Lattice gas on the rhombohedral lattice of chains, with V₁, V₂, V₃, V₄ and V₆

The infinite rhombohedral lattice of chains consists of the integer points (x, y, z) with x − y ≡ z mod 3, with metric R² = 10x² + 10xy + 10y² + z². Each site has an occupation n = 0 or 1, and H = Σ V nᵢnⱼ, counting each pair once, with couplings labelled by symmetry class.

class | R² | example | pairs per site
1 | 9 | (0,0,0) to (0,0,3) | 1
2 | 11 | (0,0,0) to (1,0,1) | 3
3 | 14 | (0,0,0) to (0,1,2) | 3
4 | 26 | (0,0,0) to (1,0,4) | 3
6 | 35 | (0,0,0) to (0,1,5) | 3

Bound the least energy per site E₀ at each density θ from 0 to 1/2, for (V₁, V₂, V₃, V₄, V₆) = (12, 2, 7, 6, 1), (20, 3, 8, 8, 21) and (4, 2, 1, 4, 4).

With spatial averages θ = ⟨n⟩ and P = ⟨nᵢnⱼ⟩, the energy per site is E = V₁P₁ + 3V₂P₂ + 3V₃P₃ + 3V₄P₄ + 3V₆P₆. An inequality that holds in every state of a small cluster can be averaged over all the cluster's symmetry images. That makes it a linear constraint on these moments in any configuration, periodic or not. Below, a, b, c, … are the values on a cluster's sites, in order, and brackets give the classes of their pairs. Coexisting domains of two structures attain the chord between their points (θ, E). Kanamori's method proves a chord to be E₀ by writing E minus the chord as a sum of nonnegative terms.

For (12, 2, 7, 6, 1), E = 12P₁ + 6P₂ + 21P₃ + 18P₄ + 3P₆. A search of periodic cells suggests these structures, with moments (θ, P₁, P₂, P₃, P₄, P₆):
I: the empty lattice; (0, 0, 0, 0, 0, 0); E = 0
II: particles only where z ≡ 0 mod 6 (6-site cell, space group P-3m1); (1/6, 0, 0, 0, 0, 0); E = 0
III: particles only where z ≡ 0, 1 mod 7 (7-site cell, space group R-3m); (2/7, 0, 1/7, 0, 0, 0); E = 6/7
IV: particles only where z ≡ 0, 1 mod 6 (6-site cell, space group P-3m1); (1/3, 0, 1/6, 0, 0, 1/6); E = 3/2
V: particles only where z ≡ 0, 1, 2 mod 7 (7-site cell, space group R-3m); (3/7, 0, 2/7, 1/7, 0, 1/7); E = 36/7
VI: particles only where z ≡ 0, 1, 2, 3 mod 8 (8-site cell, space group R-3m); (1/2, 1/8, 3/8, 1/4, 0, 1/8); E = 75/8

Chord I–II is exact, as E = 12P₁ + 6P₂ + 21P₃ + 18P₄ + 3P₆ ≥ 0.
On the 6-site cluster a (1,0,−2), b (0,1,−1), c (0,0,0), d (1,0,1), e (0,1,2), f (0,0,3) [ad, be, cf in class 1; ab, bc, cd, de, ef in 2; ac, bd, ce, df in 3; ae, bf in 4; af in 6], the integer N = a+b+c+d+e+f has ⟨N⟩ = 6θ and ⟨N²⟩ = 6θ + 6P₁ + 10P₂ + 8P₃ + 4P₄ + 2P₆, so (N−1)(N−2) ≥ 0 gives L₁ = 1 − 6θ + 3P₁ + 5P₂ + 4P₃ + 2P₄ + P₆ ≥ 0.
Chord II–III is exact, as E − ((36/5)θ − 6/5) = (6/5)L₁ + (42/5)P₁ + (81/5)P₃ + (78/5)P₄ + (9/5)P₆ ≥ 0.
On the tetrahedron a (1,0,−2), b (0,0,0), c (0,1,2), d (0,0,3) [bd in 1; cd in 2; ab, bc in 3; ac in 4; ad in 6], N = a+b+c+d has ⟨N⟩ = 4θ and ⟨N²⟩ = 4θ + 2P₁ + 2P₂ + 4P₃ + 2P₄ + 2P₆, so (N−1)(N−2) ≥ 0 gives L₂ = 1 − 4θ + P₁ + P₂ + 2P₃ + P₄ + P₆ ≥ 0.
Chord III–IV is exact, as E − ((27/2)θ − 3) = (3/4)L₁ + (9/4)L₂ + (15/2)P₁ + (27/2)P₃ + (57/4)P₄ ≥ 0.
On (1,0,−2), (0,0,0), (0,1,2) [ab, bc in 3; ac in 4], (a+b+c−1)(a+b+c−2) ≥ 0 gives L₃ = 1 − 3θ + 2P₃ + P₄ ≥ 0.
On the parallelogram a (0,1,−1), b (0,0,0), c (0,1,2), d (0,0,3) [ac, bd in 1; ab, cd in 2; bc in 3; ad in 4], N = a+b+c+d has ⟨N⟩ = 4θ and ⟨N²⟩ = 4θ + 4P₁ + 4P₂ + 2P₃ + 2P₄, so (N−1)(N−2) ≥ 0 gives L₄ = 1 − 4θ + 2P₁ + 2P₂ + P₃ + P₄ ≥ 0.
Chord IV–V is exact, as E − ((153/4)θ − 45/4) = 3L₂ + (27/4)L₃ + (3/2)L₄ + 6P₁ + (27/4)P₄ ≥ 0.
On (0,0,0), (1,0,1), (0,1,5) [ab in 2; bc in 4; ac in 6], (b+c−a)(b+c−a−1) ≥ 0 gives L₅ = θ − P₂ + P₄ − P₆ ≥ 0.
On (1,0,−2), (0,0,0), (0,0,3) [bc in 1; ab in 3; ac in 6], (a+b+c−1)(a+b+c−2) ≥ 0 gives L₆ = 1 − 3θ + P₁ + P₃ + P₆ ≥ 0.
On (0,0,−3), (0,0,0), (1,0,1) [ab in 1; bc in 2; ac in 4], (a+b+c−1)(a+b+c−2) ≥ 0 gives L₇ = 1 − 3θ + P₁ + P₂ + P₄ ≥ 0.
Chord V–VI is exact, as E − ((237/4)θ − 81/4) = (33/4)L₃ + (3/2)L₅ + (9/2)L₆ + (15/2)L₇ + (3/4)P₄ ≥ 0.

So at chemical potential μ the ground state has θ = 1/6 for 0 < μ < 36/5, θ = 2/7 for 36/5 < μ < 27/2, θ = 1/3 for 27/2 < μ < 153/4 and θ = 3/7 for 153/4 < μ < 237/4. A linear program at fixed θ also bounds E₀, starting from the range that the one-site moment leaves each term alone (Fréchet's inequalities). The table gives its bound at the θ of II, III, IV, V and VI as larger clusters are admitted, and the worst gap there, relative to the 288/49 by which V beats a random arrangement with the same θ, which has E = 540/49.

θ | 1/6 | 2/7 | 1/3 | 3/7 | 1/2 | gap
each term alone (Fréchet) | 0 | 0 | 0 | 0 | 0 | 160%
plus L on ≤ 3 sites | 0 | 0 | 0 | 36/7 | 75/8 | 26%
plus L on ≤ 4 sites | 0 | 9/14 | 3/2 | 36/7 | 75/8 | 3.6%
plus L on ≤ 6 sites | 0 | 6/7 | 3/2 | 36/7 | 75/8 | 0

For (20, 3, 8, 8, 21), E = 20P₁ + 9P₂ + 24P₃ + 24P₄ + 63P₆. The candidates are:
I: θ = 0, E = 0
II: θ = 1/6, E = 0
III: θ = 2/7, E = 9/7
VII: particles only where z ≡ 0, 1, 2 mod 8 (8-site cell, space group R-3m); (3/8, 0, 1/4, 1/8, 0, 0); E = 21/4
VIII: particles only where z ≡ 0, 1, 2, 3 mod 9 (9-site cell, space group P-3m1); (4/9, 1/9, 1/3, 2/9, 0, 0); E = 95/9
IX: particles only where z ≡ 0, 1, 2, 3, 4 mod 10 (10-site cell, space group R-3m); (1/2, 1/5, 2/5, 3/10, 1/10, 0); E = 86/5

Chord I–II is exact, as E = 20P₁ + 9P₂ + 24P₃ + 24P₄ + 63P₆ ≥ 0.
Chord II–III is exact, as E − ((54/5)θ − 9/5) = (9/5)L₁ + (73/5)P₁ + (84/5)P₃ + (102/5)P₄ + (306/5)P₆ ≥ 0.
On (0,0,0), (1,0,1), (0,1,2) [ab, bc in 2; ac in 3], (a−b+c)(a−b+c−1) ≥ 0 gives L₈ = θ − 2P₂ + P₃ ≥ 0.
Chord III–VII is exact, as E − ((222/5)θ − 57/5) = (57/5)L₂ + (6/5)L₈ + (43/5)P₁ + (63/5)P₄ + (258/5)P₆ ≥ 0.
On the tetrahedron a (0,1,−1), b (0,0,0), c (0,0,3), d (1,0,4) [bc in 1; ab, cd in 2; ac, bd in 4; ad in 6], N = a+b+c+d has ⟨N⟩ = 4θ and ⟨N²⟩ = 4θ + 2P₁ + 4P₂ + 4P₄ + 2P₆, so (N−1)(N−2) ≥ 0 gives L₉ = 1 − 4θ + P₁ + 2P₂ + 2P₄ + P₆ ≥ 0.
On (0,0,0), (1,0,1), (0,0,6) [ab in 2; bc in 6; ac in a further class 7, with R² = 36], (b+c−a)(b+c−a−1) ≥ 0 gives θ − P₂ + P₆ − P₇ ≥ 0. On the tetrahedron a (1,0,−2), b (0,0,0), c (0,1,2), d (1,0,4) [ab, bc, cd in 3; ac, bd in 4; ad in 7], N = a+b+c+d has ⟨N⟩ = 4θ and ⟨N²⟩ = 4θ + 6P₃ + 4P₄ + 2P₇, so (N−1)(N−2) ≥ 0 gives 1 − 4θ + 3P₃ + 2P₄ + P₇ ≥ 0. Adding these two cancels P₇ and leaves L₁₀ = 1 − 3θ − P₂ + 3P₃ + 2P₄ + P₆ ≥ 0.
Chord VII–VIII is exact, as E − ((382/5)θ − 117/5) = (69/5)L₆ + (31/5)L₉ + (17/5)L₁₀ + (24/5)P₄ + (198/5)P₆ ≥ 0.
On the sites of L₃, (a−b+c)(a−b+c−1) ≥ 0 gives L₁₁ = θ − 2P₃ + P₄ ≥ 0.
On the sites of L₅, (a+b+c−1)(a+b+c−2) ≥ 0 gives L₁₂ = 1 − 3θ + P₂ + P₄ + P₆ ≥ 0.
Chord VIII–IX is exact, as E − ((598/5)θ − 213/5) = 20L₆ + (34/5)L₈ + (7/5)L₁₁ + (113/5)L₁₂ + (102/5)P₆ ≥ 0.
So θ = 1/6 for 0 < μ < 54/5, θ = 2/7 for 54/5 < μ < 222/5, θ = 3/8 for 222/5 < μ < 382/5 and θ = 4/9 for 382/5 < μ < 598/5. At θ = 1/2 the linear program's bound, with Fréchet's inequalities always kept, drops from 86/5 to 99/8 without L₆, 148/9 without L₈, 33/2 without L₁₁ and 254/17 without L₁₂. No other single L matters there.

For (4, 2, 1, 4, 4), E = 4P₁ + 6P₂ + 3P₃ + 12P₄ + 12P₆. The candidates are:
I: θ = 0, E = 0
II: θ = 1/6, E = 0
X: particles only where z ≡ 0, 2 mod 8 (8-site cell, space group R-3m); (1/4, 0, 0, 1/8, 0, 0); E = 3/8
XI: particles only where z ≡ 0 mod 3 (3-site cell, space group P-3m1); (1/3, 1/3, 0, 0, 0, 0); E = 4/3
VII: θ = 3/8, E = 15/8
VIII: θ = 4/9, E = 28/9
VI: θ = 1/2, E = 5

Chord I–II is exact, as E = 4P₁ + 6P₂ + 3P₃ + 12P₄ + 12P₆ ≥ 0.
Chord II–X is exact, as E − ((9/2)θ − 3/4) = (3/4)L₁ + (7/4)P₁ + (9/4)P₂ + (21/2)P₄ + (45/4)P₆ ≥ 0.
On a (0,0,−3), b (1,0,−2), c (0,1,−1), d (0,0,0), e (1,0,1), f (0,1,2), g (0,0,3), k (1,0,4), add these lines, whose means follow the arrows:
  −(a + k) − 2(b + c + d + e + f + g) → −14θ
  ad + be + cf + dg + ek → 5P₁
  ab + bc + cd + de + ef + fg + gk → 7P₂
  bd + ce + df + eg → 4P₃
  2(bf + cg) + ae + dk → 6P₄
  af + bg + ck → 3P₆
Over 2⁸ states the least sum is −3, so L₁₃ = 3 − 14θ + 5P₁ + 7P₂ + 4P₃ + 6P₄ + 3P₆ ≥ 0.
Chord X–XI is exact, as E − ((23/2)θ − 5/2) = (1/4)L₉ + (3/4)L₁₃ + (1/4)P₂ + 7P₄ + (19/2)P₆ ≥ 0.
Chord XI–VII is exact, as E − (13θ − 3) = L₉ + (1/5)L₁₀ + (3/5)L₁₃ + 6P₄ + 9P₆ ≥ 0.
Chord VII–VIII is exact, as E − ((89/5)θ − 24/5) = (3/5)L₆ + (17/5)L₉ + (4/5)L₁₀ + (18/5)P₄ + (36/5)P₆ ≥ 0.
Chord VIII–VI is exact, as E − (34θ − 12) = 4L₆ + L₈ + L₁₁ + 8L₁₂ + 3P₄ ≥ 0.
So θ = 1/6 for 0 < μ < 9/2, θ = 1/4 for 9/2 < μ < 23/2, θ = 1/3 for 23/2 < μ < 13, θ = 3/8 for 13 < μ < 89/5 and θ = 4/9 for 89/5 < μ < 34. At θ = 1/2 the linear program's bound drops from 5 to 9/2 without L₆, 9/2 without L₁₁ and 143/34 without L₁₂. No other single L matters there.

The searches whose results were kept took 0.2 s, with candidate clusters and inequalities already listed.